Making a bootstrap see the offset charge of a Cooper-pair box with Josephson energy −8 cos φ + 0.5 cos 4φ

An island has H = 4(n − g)² + V in units of e²/2C, with V = −8 cos φ + 0.5 cos 4φ and offset charge g = 0.5. The phase has period 2π, and n = −i d/dφ counts Cooper pairs, with no cut-off. Bound the ground energy E₀.

Bounds, including those on ε and the shift, are rounded outwards (lower ones down, upper ones up). Gaps and percentages come from the printed numbers.

The charging energy is 4n² − 4n + 1. With u = exp(iφ), n − g has the same commutators as n, so squares alone can't prove more than the ground energy at g = 0. But charges are integers, which makes P = n(n − 1) nonnegative.

The bound that ignores the offset is min ε, where ε is the local energy of any exp F at g = 0. Take
  F = 0.86 cos φ − 0.01 cos 4φ
  ∂F = −0.86 sin φ + 0.04 sin 4φ
  ε = −1.4824 − 4.56 cos φ + 1.4792 cos 2φ + 0.1376 cos 3φ − 0.14 cos 4φ − 0.1376 cos 5φ + 0.0032 cos 8φ
A sum of squares proves ε ≥ −4.71, so E₀ ≥ −4.71. With more harmonics,
  F = 1.35 cos φ − 0.16 cos 2φ + 0.03 cos 3φ − 0.01 cos 4φ
  ε = −3.8692 − 0.7424 cos φ + 0.5478 cos 2φ − 0.432 cos 3φ + 0.5508 cos 4φ − 0.3312 cos 5φ + 0.0674 cos 6φ − 0.0144 cos 7φ + 0.0032 cos 8φ
Now ε ≥ −4.48, so E₀ ≥ −4.48. On the charge states −1, 0, 1, 2,
  H = [9, −4, 0, 0; −4, 1, −4, 0; 0, −4, 1, −4; 0, 0, −4, 9],
and the vector (0.3, 1, 1, 0.3) gives E₀ ≤ −4.211.

Level L imposes ⟨O†O⟩ ≥ 0 on products of up to L of V's exponentials, or up to L − 1 and one charge, and ⟨O†PO⟩ ≥ 0 on products of up to L − 1. The duals are checked exactly. The gap is the distance to the best upper bound, relative to the shift E₀(g) − E₀(0) ≈ 0.0215.

L | free moments | lower bound without P | with P | gap | seconds
1 | 10 | −4.853 | −4.853 | 28 | 0.02
2 | 32 | −4.276 | −4.272 | 0.85 | 0.05
3 | 56 | −4.2751073 | −4.2536469 | 1.8×10⁻⁴ | 0.3
4 | 80 | −4.275105400 | −4.253643053 | 4.7×10⁻⁸ | 0.8

A trial state with |n| ≤ 30 gives E₀ ≤ −4.253643052. At g = 0, the last bound without P and a similar trial state put E₀(0) in [−4.275105400, −4.275105395], so the shift lies in [0.021462342, 0.021462348]. At level 2 the heaviest term with P is about 0.60 O†PO, with O ≈ 1 − 0.3u − 0.3u⁻¹, rounded to tenths and without any smaller terms.

kept at level 3 (selected cases) | lower bound | part of the full gain
no P | −4.27511 | 0%
only ⟨P⟩ ≥ 0 | −4.27511 | 0%
⟨O†PO⟩ with up to one exponential | −4.27009 | 23.4%
everything | −4.25365 | 100%

The last optimum without P has ⟨n⟩ = g and ⟨n(n − 1)⟩ = 0.16, so ⟨P⟩ ≥ 0 by itself doesn't exclude it.

As the offset varies:

g | E₀, from level 3 and a trial state
0.1 | [−4.273118, −4.273076]
0.2 | [−4.267782, −4.267744]
0.3 | [−4.261138, −4.261112]
0.4 | [−4.2557208, −4.2557132]